A sum of squares for an Anderson impurity model on a square

The operator cᵢσ removes an electron of spin σ, with nᵢσ = c†ᵢσcᵢσ and nᵢ = nᵢ↑ + nᵢ↓. Summing over both spins, over all sites and over the bonds 1–2, 1–4, 2–3, 3–4, H = −Σ t(c†ᵢσcⱼσ + h.c.) + Σ U nᵢ↑nᵢ↓ + Σ ε nᵢ. There are N particles. Enclose the lowest eigenvalue E₀ for
  (a) t = 3; U = 6 on site 1 and 0 elsewhere; ε = −1 on site 1 and 0 elsewhere; N = 5
  (b) t = 1; U = 6 on site 1 and 0 elsewhere; ε = −2 on site 1 and 0 elsewhere; N = 5

Bounds are rounded outwards (lower ones down, upper ones up). Unless stated otherwise, percentages come from the rounded numbers as printed.

(a) The aim is to write the energy as a constant plus squares A†A, whose means cannot be negative. H is unchanged by complex conjugation, ↑ ↔ ↓ and the site permutation (2 4). Average the ground state over the group that these generate, and write ≃ between operators that then have equal means. Then H ≃ −2n₁↑ − 24c†₁↑c₂↑ − 24c†₂↑c₃↑ + 6n₁↑n₁↓. Take
  A₁ = c₁↑ − c₂↑ + c₃↑ − c₄↑
    A₁†A₁ = n₁↑ + n₂↑ + n₃↑ + n₄↑ − (c†₁↑c₂↑ − c†₁↑c₃↑ + c†₁↑c₄↑ + c†₂↑c₃↑ − c†₂↑c₄↑ + c†₃↑c₄↑ + h.c.) ≃ n₁↑ + 2n₂↑ + n₃↑ − 4c†₁↑c₂↑ + 2c†₁↑c₃↑ − 4c†₂↑c₃↑ + 2c†₂↑c₄↑
  A₂ = c†₁↑ + c†₂↑ + c†₃↑ + c†₄↑
    A₂†A₂ = 4 − n₁↑ − n₂↑ − n₃↑ − n₄↑ − (c†₁↑c₂↑ + c†₁↑c₃↑ + c†₁↑c₄↑ + c†₂↑c₃↑ + c†₂↑c₄↑ + c†₃↑c₄↑ + h.c.) ≃ 4 − n₁↑ − 2n₂↑ − n₃↑ − 4c†₁↑c₂↑ − 2c†₁↑c₃↑ − 4c†₂↑c₃↑ − 2c†₂↑c₄↑
  A₃ = c†₁↑ − n₁↓c†₁↑
    A₃†A₃ = 1 − n₁↑ − n₁↓ + n₁↑n₁↓ ≃ 1 − 2n₁↑ + n₁↑n₁↓
  A₄ = n₁↑n₁↓
    A₄² = n₁↑n₁↓
Let W = 3A₁†A₁ + 3A₂†A₂ + A₃†A₃ + 5A₄², and compare it with the energy term by term:
operator | coefficient in W | in H
c†₁↑c₂↑ | 3·(−4) + 3·(−4) = −24 | −24
c†₂↑c₃↑ | 3·(−4) + 3·(−4) = −24 | −24
n₁↑n₁↓ | 1 + 5 = 6 | 6
n₁↑ | 3 + 3·(−1) − 2 = −2 | −2
c†₁↑c₃↑ | 3·2 + 3·(−2) = 0 | 0
n₂↑ | 3·2 + 3·(−2) = 0 | 0
c†₂↑c₄↑ | 3·2 + 3·(−2) = 0 | 0
n₃↑ | 3 + 3·(−1) = 0 | 0
1 | 3·4 + 1 = 13 | 0
So H ≃ W − 13. As ⟨W⟩ ≥ 0, E₀ ≥ −13.

For an upper bound, take the state (unnormalized; a ket lists its sites' occupations 0, ↑, ↓ or 2, and its own creation operators stand in the order of those sites, ↑ before ↓):
  2|↑220⟩ + 3|↑2↑↓⟩ − 2|↑2↓↑⟩ + 3|↑202⟩ − 2|↑↑2↓⟩ + 2|↑↑↓2⟩ + 2|↑↓2↑⟩ − 3|↑↓↑2⟩ + 2|↑022⟩ + 2|022↑⟩ − 3|02↑2⟩ + 2|0↑22⟩ on sites 1, 2, 3 and 4, with ⟨c†₁↑c₂↑⟩ = ⟨c†₁↑c₄↑⟩ = ⟨c†₂↑c₃↑⟩ = ⟨c†₃↑c₄↑⟩ = 1/4, ⟨c†₁↓c₂↓⟩ = ⟨c†₁↓c₄↓⟩ = ⟨n₁↑n₁↓⟩ = ⟨n₁↓⟩ = 0, ⟨c†₂↓c₃↓⟩ = ⟨c†₃↓c₄↓⟩ = 6/17, ⟨n₁↑⟩ = 3/4
This gives −24·(1/4) − 12·(6/17) = −174/17 from the hopping, 0 from the interaction and −3/4 from the site terms. So ⟨H⟩ = −747/68 ≤ −10.9852.

Hence −13 ≤ E₀ ≤ −10.9852, a gap of 20% of the energy that the trial state gains by hopping (10.235). Numerically (uncertified) E₀ ≈ −12.1756, so the upper bound has 59% of the slack. Of the unrounded lower bound's slack in the ground state, in shares rounded to add up, the squares in turn hold 5%, 21%, 24%, 50%.

(b) Average as before. Then H ≃ −4n₁↑ − 8c†₁↑c₂↑ − 8c†₂↑c₃↑ + 6n₁↑n₁↓. Take
  A₁ = 5c₁↑ − 6c₂↑ + 6c₃↑ − 6c₄↑
    A₁†A₁ = 25n₁↑ + 36n₂↑ + 36n₃↑ + 36n₄↑ − (30c†₁↑c₂↑ − 30c†₁↑c₃↑ + 30c†₁↑c₄↑ + 36c†₂↑c₃↑ − 36c†₂↑c₄↑ + 36c†₃↑c₄↑ + h.c.) ≃ 25n₁↑ + 72n₂↑ + 36n₃↑ − 120c†₁↑c₂↑ + 60c†₁↑c₃↑ − 144c†₂↑c₃↑ + 72c†₂↑c₄↑
  A₂ = 11c†₁↑ + 2c†₂↑ − c†₃↑ − 11n₁↓c†₁↑
    A₂†A₂ = 126 − 121n₁↑ − 121n₁↓ − 4n₂↑ − n₃↑ + 121n₁↑n₁↓ − (22c†₁↑c₂↑ − 11c†₁↑c₃↑ − 2c†₂↑c₃↑ − 22n₁↓c†₁↑c₂↑ + 11n₁↓c†₁↑c₃↑ + h.c.) ≃ 126 − 242n₁↑ − 4n₂↑ − n₃↑ − 44c†₁↑c₂↑ + 22c†₁↑c₃↑ + 4c†₂↑c₃↑ + 121n₁↑n₁↓ + 44n₁↑c†₁↓c₂↓ − 22n₁↑c†₁↓c₃↓
  A₃ = 6c†₁↑ + 6c†₂↑ + 6c†₃↑ + 6c†₄↑ − n₁↓c†₁↑
    A₃†A₃ = 144 − 36n₁↑ − 11n₁↓ − 36n₂↑ − 36n₃↑ − 36n₄↑ + 11n₁↑n₁↓ − (36c†₁↑c₂↑ + 36c†₁↑c₃↑ + 36c†₁↑c₄↑ + 36c†₂↑c₃↑ + 36c†₂↑c₄↑ + 36c†₃↑c₄↑ − 6n₁↓c†₁↑c₂↑ − 6n₁↓c†₁↑c₃↑ − 6n₁↓c†₁↑c₄↑ + h.c.) ≃ 144 − 47n₁↑ − 72n₂↑ − 36n₃↑ − 144c†₁↑c₂↑ − 72c†₁↑c₃↑ − 144c†₂↑c₃↑ − 72c†₂↑c₄↑ + 11n₁↑n₁↓ + 24n₁↑c†₁↓c₂↓ + 12n₁↑c†₁↓c₃↓
  A₄ = c†₁↑c₄↑ − 6n₁↑n₁↓
    A₄†A₄ = n₄↑ + 36n₁↑n₁↓ − n₁↑n₄↑ − (6n₁↓c†₁↑c₄↑ + h.c.) ≃ n₂↑ + 36n₁↑n₁↓ − n₁↑n₂↑ − 12n₁↑c†₁↓c₂↓
  (Σn − 5) ≃ −5 + 2n₁↑ + 4n₂↑ + 2n₃↑, whose mean is 0
Let W = 2A₁†A₁ + A₂†A₂ + 2A₃†A₃ + 8A₄†A₄ − (Σn − 5):
operator | in W | in 72H
c†₁↑c₂↑ | 2·(−120) − 44 + 2·(−144) = −572 | −576
c†₂↑c₃↑ | 2·(−144) + 4 + 2·(−144) = −572 | −576
n₁↑n₁↓ | 121 + 2·11 + 8·36 = 431 | 432
n₁↑ | 2·25 − 242 + 2·(−47) − 2 = −288 | −288
c†₁↑c₃↑ | 2·60 + 22 + 2·(−72) = −2 | 0
n₂↑ | 2·72 − 4 + 2·(−72) + 8 − 4 = 0 | 0
c†₂↑c₄↑ | 2·72 + 2·(−72) = 0 | 0
n₃↑ | 2·36 − 1 + 2·(−36) − 2 = −3 | 0
n₁↑c†₁↓c₂↓ | 44 + 2·24 + 8·(−12) = −4 | 0
n₁↑c†₁↓c₃↓ | −22 + 2·12 = 2 | 0
n₁↑n₂↑ | 8·(−1) = −8 | 0
1 | 126 + 2·144 + 5 = 419 | 0
So 72H ≃ W − 419 + 3n₃↑ − 4c†₁↑c₂↑ + 2c†₁↑c₃↑ − 4c†₂↑c₃↑ + n₁↑n₁↓ + 8n₁↑n₂↑ + 4n₁↑c†₁↓c₂↓ − 2n₁↑c†₁↓c₃↓. As ⟨W⟩ ≥ 0 and products of n's have means in [0, 1] and the other terms in [−½, ½], E₀ ≥ (−419 − 2 − 1 − 2 − 2 − 1)/72 = −427/72 ≥ −5.9306.

For an upper bound, take the state:
  2|↑220⟩ + 3|↑2↑↓⟩ − 2|↑2↓↑⟩ + 3|↑202⟩ − 2|↑↑2↓⟩ + 2|↑↑↓2⟩ + 2|↑↓2↑⟩ − 3|↑↓↑2⟩ + 2|↑022⟩ + |022↑⟩ − 2|02↑2⟩ + |0↑22⟩ on sites 1, 2, 3 and 4, with ⟨c†₁↑c₂↑⟩ = ⟨c†₁↑c₄↑⟩ = 10/57, ⟨c†₁↓c₂↓⟩ = ⟨c†₁↓c₄↓⟩ = ⟨n₁↑n₁↓⟩ = ⟨n₁↓⟩ = 0, ⟨c†₂↑c₃↑⟩ = ⟨c†₃↑c₄↑⟩ = 17/57, ⟨c†₂↓c₃↓⟩ = ⟨c†₃↓c₄↓⟩ = 20/57, ⟨n₁↑⟩ = 17/19
This gives −4·(10/57) − 4·(17/57) − 4·(20/57) = −188/57 from the hopping, 0 from the interaction and −2·(17/19) = −34/19 from the site terms. So ⟨H⟩ = −290/57 ≤ −5.0877.

Hence −5.9306 ≤ E₀ ≤ −5.0877, a gap of 26% of the energy that the trial state gains by hopping (3.298). Numerically E₀ ≈ −5.3656, so the lower bound has 67% of the slack. The squares hold 12%, 20%, 20%, 22%, and the leftover terms 26%.